Temple's bound with a proved gap for a 10-site piece of the triangular lattice in the Hubbard model

The sites, with one orbital each, lie on a triangular grid:

   1       2
 3   4   5   6
   7   8   9
    10

The 17 nearest-neighbour bonds are 3–4–5–6, 7–8–9, 1–3, 1–4, 2–5, 2–6, 3–7, 4–7, 4–8, 5–8, 5–9, 6–9, 7–10 and 8–10. The Hamiltonian is H = −t Σ hᵢⱼ + Σ εᵢnᵢ + U Σ nᵢ↑nᵢ↓, where hᵢⱼ = Σσ (c†ᵢσ cⱼσ + h.c.) hops along a bond. Here t = 1 and U = 1.5, so energies are in units of t. The site energy εᵢ is 1 on site 7, and 0 elsewhere.

With seven electrons and total spin 1/2, this finite lattice model has 13,860 multiplets, with energies E₀ ≤ E₁ ≤ …. We bound E₀ from both sides, using only products of the Hamiltonian with vectors.

Bounds are rounded outwards: lower ones (including Temple's ρ) down, and upper ones (the mean energies) up. Differences and percentages come from the printed numbers.

Temple's inequality says that a state with mean energy m and variance σ² gives E₀ ≥ m − σ²/(ρ − m), provided that m < ρ ≤ E₁. It follows from ⟨(H − E₀)(H − ρ)⟩ ≥ 0. A Ritz value for E₁ is an upper bound, so it can't serve as ρ. But the repulsion is positive, so no level Eⱼ falls as U grows, and at U = 0 all are known. The one-electron levels are −3.6977, −2.2571, −1.2204, −0.1471, 0.2752, 0.7203, 1.2877, 1.6128, 2.0244 and 2.4020. Listing their occupations from the lowest up, the free doublets begin:

level | occupations | energy
E₀ | 2221 | −14.4975
E₁ | 22201 | −14.0752
E₂ | 222001 | −13.6301
E₃ | 2212 | −13.4242
E₄ | 2220001 | −13.0627
E₅–E₆ | 22111 | −13.0019
E₇ | 22200001 | −12.7376
E₈ | 22102 | −12.5796
E₉–E₁₀ | 221101 | −12.5568
E₁₁ | 2122 | −12.3875
E₁₂ | 222000001 | −12.3260
E₁₃–E₁₄ | 221011 | −12.1345

The free E₁ gives ρ = −14.076, but at U = 1.5 the best trial state has m = −12.9458705, which is above it. So start from E₁₃ ≥ −12.135 and raise U in steps, with the start and the steps planned from the numerical low spectrum up to the final U. Eⱼ ≥ x means that at most j levels lie below x, so finding i of them in a window under x leaves at most j − i below the window, there and at all larger U. Residuals verify each value to 10⁻⁴ (0.7 s in all, without the planning).

U | known | eigenvalues found below that | conclusion
0.15 | E₁₃ ≥ −12.135 | −12.1394, −12.1923, −12.3611, −12.3897, −12.3940, −12.5517 | E₇ ≥ −12.552
0.35 | E₇ ≥ −12.552 | −12.5667, −12.5855, −12.6491 | E₄ ≥ −12.650
0.65 | E₄ ≥ −12.650 | −12.6548 | E₃ ≥ −12.655
0.8 | E₃ ≥ −12.655 | −12.7060 | E₂ ≥ −12.707
1.2 | E₂ ≥ −12.707 | −12.7399 | E₁ ≥ −12.740

So ρ = −12.740 is valid at U = 1.5, whereas such a chain from E₈ or E₁₁ is estimated to end near −12.84. The trial states are Lanczos vectors grown from the free ground doublet, which has Σ⟨nᵢ↑nᵢ↓⟩ = 0.1093 + 0.1345 + 0.1213 + 0.1108 + 0.1021 + 0.1034 + 0.0507 + 0.1750 + 0.1011 + 0.1862 = 1.1944, and so m ≈ −14.4975 + 1.5×1.1944. The tridiagonal matrix begins with −12.71, −5.69, −3.81, −1.28, −0.95 on its diagonal and 1.19, 2.87, 4.40, 5.67 beside it. Lehmann's bound is Temple's for the vector of the same Krylov space that makes it highest. Widths are shares of the 0.241 that m gains in all.

Lanczos steps | m ≥ E₀ | σ² | ρ − m | Temple | width | Lehmann | width
0 | −12.705 | 1.42 | −0.035 | no bound | – | no bound | –
1 | −12.903 | 0.220 | 0.163 | −14.26 | 563% | −14.10 | 497%
2 | −12.930 | 0.0657 | 0.190 | −13.28 | 145% | −13.19 | 108%
3 | −12.937 | 0.0246 | 0.197 | −13.07 | 55% | −13.021 | 35%
4 | −12.9406 | 0.01332 | 0.2006 | −13.008 | 28% | −12.977 | 15%
6 | −12.943 | 0.00613 | 0.203 | −12.974 | 13% | −12.955 | 5.0%
8 | −12.9446 | 0.00361 | 0.2046 | −12.963 | 7.6% | −12.9495 | 2.0%
10 | −12.9454 | 0.00194 | 0.2054 | −12.9549 | 3.9% | −12.9477 | 0.95%
12 | −12.94576 | 0.000600 | 0.20576 | −12.9487 | 1.2% | −12.94669 | 0.39%
15 | −12.945863 | 0.000043 | 0.205863 | −12.94608 | 0.090% | −12.94598 | 0.049%
20 | −12.9458705 | 0.00000082 | 0.2058705 | −12.945875 | 0.0019% | −12.945873 | 0.0010%

Taking E₀ ≈ −12.9458705, after two steps the upper bound is off by 0.016 and Temple's by 0.33. The inequality allows the admixed states to sit at ρ, 0.206 above E₀, while their typical excitation energy σ²/(m − E₀) is 0.0657/0.016 ≈ 4.1. The numerical E₁ ≈ −12.452 in place of ρ would narrow Temple's last bracket by a factor of 2.40. Temple's last bound is −12.945875, and Lehmann's best gives −12.945873 ≤ E₀ ≤ −12.9458705. This doublet is nondegenerate, with the next at least 0.2058705 higher.